Is there a complete gap above band 1 of an oblique lattice with plane group p1?

An atom in the infinite continuum has H = −∇² + V with

V = cos x − 1.5 sin y − 0.6 cos(x + y).

The coordinates are the phases bᵢ·r of the cell's reciprocal basis, so ∇² = ∂x² + 0.5∂x∂y + 2∂y², with energies in units of ħ²b₁²/2m. Reciprocal vectors G = (h, j) have integer entries, and |G|² = h² + 0.5hj + 2j². Bound Δ = min E₂(k) − max E₁(k), over the whole Brillouin zone of the primitive cell. Γ is the point k = 0.

Bounds are rounded outwards (lower ones down, upper ones up), and squared distances are rounded up. Percentages and bounds on Δ come from the printed numbers, unless marked “before rounding” or “by slope”.

Term by term V ≥ −(1×1 + 1.5×1 + 0.6×1) = −3.1, and subdividing the cell proves V ≥ v = −2.75. Treated as separate oscillators (uncertified), the wells give Δ ≈ 1.5.

well at (in units of π) | per primitive cell | V | curvatures κ | quanta √(2κ) | lowest level
(1.14, 0.59) | 1 | −2.74 | 1.05, 4.15 | 1.45, 2.88 | −0.58

Symmetry and time reversal leave 1/2 of the zone, a polygon with corners (4/31, −16/31), (−4/31, 16/31), (19/31, −14/31), (12/31, 14/31) and (12/31, −17/31), where |k|² ≤ 20/31. Plane waves up to a cutoff give upper bounds. On the rest H(k) ≥ d(G) = (|G| − |k|max)² − 2.75. If every d exceeds 0.5, subtracting Σ V|G⟩⟨G|V/(d − 0.5) over them (Schur) gives a lower matrix, whose levels below 0.5 are lower bounds at every k. Where a coarse search puts the edges, the two matrices give:

G² up to | waves | least d | E₁ at (1/2, −1/2) | E₂ at (1/2, 0)
5 | 13 | (√7 − 0.803)² − 2.75 ≈ 0.6 | [−3.576, −0.724] | [−1.715, 0.117]
10 | 27 | (√12.5 − 0.803)² − 2.75 ≈ 4.7 | [−0.8018, −0.7992] | [0.0796, 0.0832]
20.5 | 51 | (√22.5 − 0.803)² − 2.75 ≈ 12.8 | [−0.800507, −0.800496] | [0.081548, 0.081558]

With 51 waves, the symmetry points and corners show that Δ ≤ 0.082 + 0.801 = 0.883:

k | levels for V = 0 | E₁ | E₂
Γ | 0, 1 (×2) | [−0.914, −0.913] | [0.368, 0.369]
(1/2, 0) | 1/4 (×2) | [−0.888, −0.887] | [0.081, 0.082]
(0, 1/2) | 1/2 (×2) | [−0.825, −0.824] | [0.374, 0.375]
(1/2, −1/2) | 5/8 (×2) | [−0.801, −0.800] | [0.146, 0.147]
(4/31, −16/31) | 16/31 (×2) | [−0.821, −0.820] | [0.324, 0.325]
(19/31, −14/31) | 20/31 (×3) | [−0.806, −0.805] | [0.165, 0.166]

In between, use that H(k) − |k|² is affine in k. Cut the domain into six cells and freeze the lowest state of each centre. Its energy is at least E₁ and convex in k, so the corners prove E₁ ≤ −0.474:

corners | top Ritz value there
(0, 0), (−4/31, 16/31), (12/31, 14/31) | −0.708, −0.707, −0.658
(4/31, −16/31), (0, 0), (8/31, −1/31) | −0.585, −0.864, −0.844
(4/31, −16/31), (19/31, −14/31), (8/31, −1/31) | −0.672, −0.691, −0.739
(4/31, −16/31), (19/31, −14/31), (12/31, −17/31) | −0.754, −0.722, −0.800
(8/31, −1/31), (0, 0), (12/31, 14/31) | −0.862, −0.833, −0.560
(8/31, −1/31), (19/31, −14/31), (12/31, 14/31) | −0.866, −0.491, −0.474

For E₂, cut the domain afresh, and in each cell add to the lower matrix a large multiple of the projector on the centre's lowest state. That has rank one, so the least eigenvalue μ is still at most E₂. For any point c, μ − |k − c|² is concave in k, so its least value at the corners bounds the whole cell. With rounded entries this gives E₂ ≥ −0.312:

corners | μ there | c | squared distance to c | least difference
(0, 0), (−4/31, 16/31), (12/31, 14/31) | 0.366, 0.249, 0.124 | (0.25, 0.32) | 0.308, 0.184, 0.063 | 0.058
(4/31, −16/31), (0, 0), (8/31, −1/31) | 0.267, 0.353, 0.174 | (0.21, −0.23) | 0.182, 0.126, 0.086 | 0.085
(4/31, −16/31), (19/31, −14/31), (8/31, −1/31) | 0.322, 0.060, 0.174 | (0.49, −0.3) | 0.263, 0.052, 0.167 | 0.007
(4/31, −16/31), (19/31, −14/31), (12/31, −17/31) | 0.281, 0.120, 0.164 | (0.52, −0.46) | 0.171, 0.010, 0.040 | 0.110
(8/31, −1/31), (0, 0), (12/31, 14/31) | 0.183, 0.336, 0.162 | (0.33, 0.22) | 0.142, 0.242, 0.118 | 0.041
(8/31, −1/31), (19/31, −14/31), (12/31, 14/31) | 0.157, 0.049, 0.129 | (0.51, −0.02) | 0.066, 0.361, 0.431 | −0.312

Conversely, E₁ ≥ −0.800507 at (1/2, −1/2) and E₂ ≤ 0.081558 at (1/2, 0), so Δ ≤ 0.882065. The slack is the distance to that, as a share of its size. Now bisect the worst cell repeatedly, each half keeping its parent's bound if that is better. Here the corner values and distances aren't rounded. For comparison, the last column uses only that √(E + 2.75) has slope at most 1 in k, with at least as many cells.

cells | max E₁ ≤ | min E₂ ≥ | Δ ≥ | slack | time | Δ ≥, by slope
3 + 3 | −0.145 | −0.378 | −0.233 | 126% | 14 ms | −4.672
6 + 6 | −0.474 | −0.307 | 0.167 | 81% | 38 ms | −2.977
24 + 24 | −0.735 | 0.068 | 0.803 | 9.0% | 0.2 s | −0.541
100 + 100 | −0.79971 | 0.08154 | 0.88125 | 0.092% | 0.8 s | 0.297
400 + 100 | −0.800496 | 0.081548 | 0.882044 | 0.0024% | 1.7 s | 0.658

So 0.882044 ≤ Δ ≤ 0.882065, and the gap is complete. Before rounding, the cutoff's uncertainty in the two levels behind the upper bound makes up nearly all of this interval. Discarding the cells whose bounds rule them out puts the maximum within 0.032 of (1/2, −1/2) and the minimum within 0.016 of (1/2, 0), up to symmetry, so the gap is indirect. The oscillator estimate is about 1.7 times the gap.

The same proof at other depths gives:

V scaled by | max E₁ | min E₂ | Δ
0.25 | [0.389, 0.390] | [0.325, 0.329] | [−0.065, −0.060]
0.5 | [0.026, 0.027] | [0.316, 0.320] | [0.289, 0.294]
0.75 | [−0.375, −0.372] | [0.230, 0.234] | [0.602, 0.609]
1 | [−0.800507, −0.800496] | [0.081548, 0.081558] | [0.882044, 0.882065]

The gap opens between 0.25 and 0.5 times this depth.